Rydberg blockade on a 30-site patch of the square lattice, at detuning Δ = 1

30 atoms sit on a square grid of spacing 1 (dots are empty):
  .  .  1  .  2  .  .
  .  3  4  .  5  6  .
  .  7  8  9 10 11  .
 12 13 14 15 16 17 18
 19 20 21 22 23 24 25
  .  . 26 27 28  .  .
  .  . 29  . 30  .  .
A radius of 1.6 blockades 81 pairs. No such pair may be doubly excited. In units of half the Rabi frequency, H = −Σ σˣᵢ − Δk on the allowed configurations, where k counts excited atoms and Δ = 1. Bound the lowest energy E₀.

Bounds, including those on Hψ/ψ, ⟨k⟩ and the cliques' levels, are rounded outwards (lower ones down, upper ones up). Widths come from the printed bounds.

Keeping the blockade only inside the cliques {1}, {2}, {3,4,7,8}, {5,6,10,11}, {9,16}, {12,13,19,20}, {14,15,21,22}, {17,18,24,25}, {23,27,28}, {26,29}, {30} enlarges the space, which can only lower the energy. Each clique is then a superatom whose drive grows as √size, with lowest level −(1 + √(1 + 4×4))/2 > −2.562, −(1 + √(1 + 4×3))/2 > −2.303, −(1 + √(1 + 4×2))/2 = −2 and −(1 + √(1 + 4×1))/2 > −1.619, so E₀ ≥ −5×2.562 − 2.303 − 2×2 − 3×1.619 = −23.97.

Off-diagonal elements are ≤ 0, so E₀ ≥ min Hψ/ψ for any ψ > 0 (Barta). The N(k) configurations with k excitations leave at most F(k) atoms free to be excited. Take ψ = 0.8ᵏ. Then Hψ/ψ (last column) is lowest for an excited set that leaves the most free:
k | N | such a set | its free atoms | F | −k/0.8 − k − 0.8F ≥
0 | 1 | {} | {1…30} | 30 | −24
1 | 30 | {1} | {2,5…30} | 27 | −23.85
2 | 354 | {29,30} | {1…25} | 25 | −24.5
3 | 2140 | {1,29,30} | {2,5…25} | 22 | −24.35
4 | 7236 | {1,2,29,30} | {7…25} | 19 | −24.2
5 | 14,046 | {1,2,19,29,30} | {7…11,14…18,21…25} | 15 | −23.25
6 | 15,506 | {1,2,7,19,29,30} | {9,10,11,15,16,17,18,21…25} | 12 | −23.1
7 | 9391 | {1,2,7,19,21,29,30} | {9,10,11,16,17,18,23,24,25} | 9 | −22.95
8 | 2945 | {1,2,7,9,19,21,29,30} | {11,17,18,23,24,25} | 6 | −22.8
9 | 454 | {1,2,7,9,11,19,21,25,29} | {23,28,30} | 3 | −22.65
10 | 33 | {1,2,7,9,11,19,21,23,25,29} | {30} | 1 | −23.3
11 | 1 | {1,2,7,9,11,19,21,23,25,29,30} | {} | 0 | −24.75
So this ψ gives E₀ ≥ −24.75. From above, ψ = 0.8ᵏ weights the rows by N×0.64ᵏ ≈ 1, 19.2, 145, 561, 1214, 1508, 1066, 413, 82.9, 8.18, 0.380, 0.00738. The unrounded weights give ⟨k⟩ ≥ 4.864, so E₀ ≤ −(1 + 2/0.8)⟨k⟩ ≤ −17.02.

Now let ψ be any function of k. Barta gives E₀ ≥ −23.13 if every ratio r(k) = ψ(k+1)/ψ(k) has F(k)r(k) ≤ 23.13 − k − k/r(k−1). Rounding each down:
  r(0) = 23.13/30 → 0.771
  r(1) = (23.13 − 1 − 1/0.771)/27 → 0.7715
  r(2) = (23.13 − 2 − 2/0.7715)/25 → 0.7415
  r(3) = (23.13 − 3 − 3/0.7415)/22 → 0.731
  r(4) = (23.13 − 4 − 4/0.731)/19 → 0.7188
  r(5) = (23.13 − 5 − 5/0.7188)/15 → 0.7449
  r(6) = (23.13 − 6 − 6/0.7449)/12 → 0.7562
  r(7) = (23.13 − 7 − 7/0.7562)/9 → 0.7636
  r(8) = (23.13 − 8 − 8/0.7636)/6 → 0.7755
  r(9) = (23.13 − 9 − 9/0.7755)/3 → 0.8415
  r(10) = (23.13 − 10 − 10/0.8415)/1 → 1.2464
and finally 23.13 − 11 − 11/1.2464 ≈ 3.3 ≥ 0. This is a tridiagonal eigenproblem with squared off-diagonals (k+1)F(k) = 30, 54, 75, 88, 95, 90, 84, 72, 54, 30, 11. Rayleigh's upper bound replaces F(k) by its mean (k+1)N(k+1)/N(k), giving 30, 2²×354/30 ≈ 47.2, 3²×2140/354 ≈ 54.4, 4²×7236/2140 ≈ 54.1, 5²×14046/7236 ≈ 48.5, 6²×15506/14046 ≈ 39.7, 7²×9391/15506 ≈ 29.7, 8²×2945/9391 ≈ 20.1, 9²×454/2945 ≈ 12.5, 10²×33/454 ≈ 7.27, 11²×1/33 ≈ 3.67.

Barta's and Rayleigh's bounds, each optimized separately, with parameters counted after symmetry and widths relative to the 7.5373 that driving provably gains below −11:
  ψ(k), from the two tridiagonal eigenvalues (11 parameters): [−23.1251, −17.1200], 80%
  a factor per excited atom (17 parameters, 0.6 s): [−21.6171, −18.4404], 42%
  × a function of k (27 parameters, 0.9 s): [−20.5582, −18.4575], 28%
  × a factor per free atom (41 parameters, 3 s): [−19.0987, −18.5238], 7.6%
  × pair factors at distance 2 in the blockade graph (101 parameters, 39 s): [−18.8111, −18.5290], 3.7%
  eigenvector (all 52,137 configurations, 0.5 s): [−18.5374, −18.5373]

Elsewhere ψ(k) gives [−6.54, −5.80] at Δ = −4, [−17.54, −13.09] at Δ = 0, [−30.11, −23.98] at Δ = 2 and [−220.56, −220.18] at Δ = 20. For large Δ the ends approach −11Δ − 11/Δ and −11Δ − 3.67/Δ.